20 strictly correlated electrons in a three-dimensional harmonic dot

In continuous three-dimensional space, 20 electrons have the angle-averaged density ρ of oscillator orbitals of unit length. By radial nodes and angular momentum, the occupations are 1 in (0, 0), 3 in (0, 1), 5 in (0, 2), 1 in (1, 0), 7 in (0, 3) and 3 in (1, 1). Pairs at distance d repel with w = exp(−d/2)/d. V is the least mean repulsion of any plan, a joint distribution of the 20 positions with density ρ.

Bounds on V are rounded outwards (lower ones down, upper ones up), and percentages come from the printed numbers unless stated otherwise.

A first bound uses only ∫r²ρ = 1·1.5 + 3·2.5 + 5·3.5 + 1·3.5 + 7·4.5 + 3·4.5 = 75. As Σ_{i<j} d² = 20Σ|r_i|² − |Σr_i|², the mean d² of the 190 pairs is at most (2/19)·75 ≈ 7.895, and since w is falling and convex in d², V is at least 190 times w at that d²: V ≥ 16.5.

Upper bounds. The mean number N(r) within r is 1, 2, … at r = 0.779, 0.991, 1.15, 1.28, 1.40, 1.50, 1.60, 1.69, 1.77, 1.85, 1.93, 2.01, 2.09, 2.18, 2.27, 2.37, 2.48, 2.63, 2.84. Cut ρ into 2000 thin shells of equal weight, deal them into 100 equally likely configurations, optimize each one's angles and rotate it at random. Placing electrons at N(r) = t, 1 + t, 2 + t, … for 0 < t < 1 gives V ≤ 26.621, the zigzag t, 2 − t, 2 + t, 4 − t, 4 + t, … gives 26.585, and annealing the deal gives 26.567 (34 s).

Lower bounds. Suppose w ≥ g = u(r) + u(r′) + Σ_{l≤L} K_l(r, r′) P_l(cos θ) at all radii and mutual angles θ, where each kernel K_l is positive semidefinite. Summed over all pairs and self-pairs, its term is a sum of squared multipole moments, which average at least those of ρ (zero for l > 0). So V ≥ 19∫ρu + ½∬ρρK₀ − ½Σ∫ρK_l(r, r). A semidefinite program finds g in 20 radial splines, and interval arithmetic checks it everywhere, lowering it slightly where needed. Gaps to the best plan are relative to its repulsion:
L | unknowns | V ≥ | gap | time | g at r = r′ = 1.9
0 | 210 | 10.854 | 59% | 5 s | 0.0394
1 | 420 | 21.051 | 21% | 9 s | 0.0965 + 0.0979 cos θ
2 | 630 | 24.202 | 8.9% | 11 s | 0.1227 + 0.1432 cos θ + 0.0598 P₂
3 | 840 | 25.897 | 2.5% | 14 s | 0.1439 + 0.1849 cos θ + 0.1095 P₂ + 0.0456 P₃
4 | 1050 | 26.369 | 0.75% | 16 s | 0.1546 + 0.2066 cos θ + 0.1384 P₂ + 0.0698 P₃ + 0.0228 P₄
6 | 1470 | 26.499 | 0.26% | 25 s | 0.1616 + 0.2215 cos θ + 0.1592 P₂ + 0.0894 P₃ + 0.0388 P₄ + 0.0107 P₅ + 0.0001 P₆
8 | 1890 | 26.501 | 0.25% | 26 s | 0.1616 + 0.2216 cos θ + 0.1593 P₂ + 0.0894 P₃ + 0.0389 P₄ + 0.0106 P₅ + 0.0001 P₆
Terms of g under 0.00005 in size are left out.

So 26.501 ≤ V ≤ 26.567. What follows is uncertified. In the best plan, multipole fluctuations account for 2% of the unrounded gap (l = 1), 5% (l = 2), 6% (l = 3), 7% (l = 4) and 2% (l = 5). The rest is any other l, w − g on the plan's pairs, and discretization.

The bound's derivative approximates the Kantorovich potential v = δV/δρ; a trap −v would balance the repulsion. The last three columns are averages over the best plan, for an electron at r and for the count within r:
r | N(r) | ρ | v − v(3.2) | outward force | distance to nearest neighbour | count's variance
0.46 | 0.20 | 0.51 | 3.71 | 0.75 | 1.4 | 0.2
0.66 | 0.61 | 0.51 | 3.55 | 0.97 | 1.4 | 0.2
1.1 | 2.66 | 0.43 | 3.01 | 1.5 | 1.4 | 0.5
1.4 | 4.99 | 0.37 | 2.53 | 1.7 | 1.5 | 0.4
1.6 | 7.01 | 0.34 | 2.19 | 1.7 | 1.4 | 0.1
1.8 | 9.35 | 0.30 | 1.84 | 1.7 | 1.4 | 0.3
1.9 | 10.60 | 0.28 | 1.67 | 1.7 | 1.5 | 0.3
2.1 | 13.09 | 0.22 | 1.33 | 1.6 | 1.6 | 1.1
2.3 | 15.35 | 0.15 | 1.03 | 1.5 | 1.6 | 0.5
2.5 | 17.15 | 0.097 | 0.748 | 1.3 | 1.7 | 0.7
3 | 19.45 | 0.019 | 0.179 | 0.96 | 2.0 | 0.4
3.2 | 19.76 | 0.0082 | 0 | 0.83 | 2.2 | 0.3

How closely the rounded series for g follow w at r = r′ = 1.9:
θ | w | L = 1 | L = 2 | L = 4 | L = 8
15° | 1.5733 | 0.1911 | 0.3148 | 0.5504 | 0.6233
30° | 0.6218 | 0.1813 | 0.2841 | 0.4432 | 0.4806
45° | 0.3324 | 0.1657 | 0.2389 | 0.3137 | 0.3225
60° | 0.2035 | 0.1455 | 0.1868 | 0.2035 | 0.2031
75° | 0.1360 | 0.1218 | 0.1359 | 0.1320 | 0.1337
90° | 0.0971 | 0.0965 | 0.0928 | 0.0940 | 0.0965
105° | 0.0735 | 0.0712 | 0.0617 | 0.0732 | 0.0734
120° | 0.0586 | 0.0476 | 0.0436 | 0.0579 | 0.0578
150° | 0.0435 | 0.0117 | 0.0361 | 0.0400 | 0.0435
180° | 0.0394 | −0.0014 | 0.0393 | 0.0394 | 0.0383

Each program's dual is a relaxed pair distribution. In any plan 20 + 2⟨Σ_{i<j} P_l(cos θ)⟩ is a mean square, but these distributions need to keep it nonnegative only for l ≤ L:
l | L = 1 | L = 2 | L = 4 | L = 8 | plan
1 | 0.5 | 0.01 | 0.1 | 0.1 | 0.1
2 | −166 | 1.6 | 0.1 | 0.1 | 0.3
3 | 48 | −166 | 4 | 3 | 4
4 | 154 | 150 | 2.8 | 5 | 2.5
5 | −14 | 12 | −62 | 1.5 | 1.1
6 | −85 | 123 | 124 | 11 | 15